Lower bounds from smaller clusters, for charges (−1, −1, +4, −1) of masses (5, 5, 2, 1) in a plane

Four point charges move in a continuous plane, with H = Σ pᵢ²/2mᵢ + Σᵢ<ⱼ qᵢqⱼ/rᵢⱼ and ħ = 1. Particles 1 to 4 have charges −1, −1, +4, −1 and masses 5, 5, 2, 1. E is the bottom of the spectrum, at zero total momentum, with identical particles symmetric in space. Labels such as 13 name groups of particles. Bound E by splitting H.

Bounds are rounded outwards (lower ones down, upper ones up). Gaps, and percentages of them, come from the printed numbers.

If H is split into pieces, E is at least the sum of their ground energies. An attraction −g/r with kinetic energy νk²/2, where the momentum k is conjugate to the separation, has the ground energy −2g²/ν. An isolated pair has ν = 1/mᵢ + 1/mⱼ:
attracting pairs | g | ν | energy alone
13, 23 | 4 | 0.7 | −320/7
34 | 4 | 1.5 | −64/3

Drop the repulsions (12, 14, 24) and divide each particle's kinetic energy equally among its attractions. Rounded down, the pairs get ν₁₃ = ν₂₃ = 11/30; ν₃₄ = 7/6, so E ≥ −2[2 × 16/(11/30) + 16/(7/6)] ≥ −201.98. Better, particle 3 gives 0.5 to 13 and 0.5 to 23. Then ν₁₃ = ν₂₃ = 0.45; ν₃₄ = 1, and E ≥ −2[2 × 16/0.45 + 16/1] ≥ −174.23.

At zero total momentum p₁ can be eliminated, and any combination Σcₙpₙ with cⱼ − cᵢ = 1 (and c₁ = 0) is conjugate to the separation of i and j. A semidefinite program picks
k₁₃ = 0.584p₂ + p₃ + 0.547p₄, ν₁₃ = 0.585
k₂₃ = −0.584p₂ + 0.416p₃ − 0.037p₄, ν₂₃ = 0.585
k₃₄ = −0.098p₃ + 0.902p₄, ν₃₄ = 1.258
To three decimals, Σνk² is 0.399p₂² + 0.698p₃² + 1.199p₄² + 0.399p₂·p₃ + 0.399p₂·p₄ + 0.4p₃·p₄, and twice the kinetic energy is 0.4p₂² + 0.7p₃² + 1.2p₄² + 0.4p₂·p₃ + 0.4p₂·p₄ + 0.4p₃·p₄. Unrounded, the latter minus the former is positive semidefinite. So E ≥ −2[2 × 16/0.585 + 16/1.258] ≥ −134.84.

A triple can also keep part of a repulsion. Each takes a positive part of the kinetic form, which fixes its three ν (rounded here, with their shares of the isolated values; the rest of each is spent in triples that lack that pair). Its energy is at least inf (hφ)/φ for its Hamiltonian h and any φ > 0 (Barta). Here log φ is a polynomial of 255 terms in compactified distances, and Bernstein expansions verify the infimum. With optimized shares:
123: potential −3.28/r₁₃ − 3.28/r₂₃ + 1/r₁₂, with ν₁₃ = 0.5727 (82%), ν₂₃ = 0.5727 (82%), ν₁₂ = 0.2905 (73%). Its pair 13 alone would have −37.57, and the triple is above −68.577.
134 (and likewise 234): potential −0.72/r₁₃ − 2/r₃₄ + 1/r₁₄, with ν₁₃ = 0.1154 (16%), ν₃₄ = 0.6766 (45%), ν₁₄ = 0.4665 (39%). Its pair 34 alone would have −11.82, and the triple is above −13.553.
So E ≥ −68.577 − 2 × 13.553 ≥ −95.69.

From above, 200 correlated Gaussians give E ≤ −93.77, in ball arithmetic. Relative to that energy:
pieces | E ≥ | gap | seconds
pairs, equal shares | −201.98 | 115% | –
pairs, tuned shares | −174.23 | 86% | –
pairs, mixed momenta | −134.84 | 44% | 0.02
triples | −95.69 | 2.0% | 63
Thus −95.69 ≤ E ≤ −93.77, from the row for triples. Triples close 95% of the gap that pairs leave.

The rest is uncertified. The triples' own trial energies add up to −95.03, so up to about 34% of their gap comes from bounding them, and the rest from the splitting. With the repulsions dropped, the best triples would give about −131. In the Gaussian state the repulsion is 15.7 (12) and 13.5 (14, 24), or 71% of the pairs' gap of 41.07. Each triple's mean in that state exceeds its bound. The last column is the loss, relative to |E|, of the best splitting without that triple and its copies.
triple | mean | excess, over all copies | loss without it
123 | −67.940 | 0.637 | 22%
134 (×2) | −12.915 | 1.276 | 18%

The relaxations' optimal ⟨1/r⟩, beside the Gaussian state's:
pairs | coupling | pairs' optimum | triples' optimum | Gaussians
12 | +1 | dropped | 16 | 15.7
13, 23 | −4 | 27.4 | 23 | 23.2
14, 24 | +1 | dropped | 6.6 | 6.77
34 | −4 | 12.7 | 8.4 | 7.85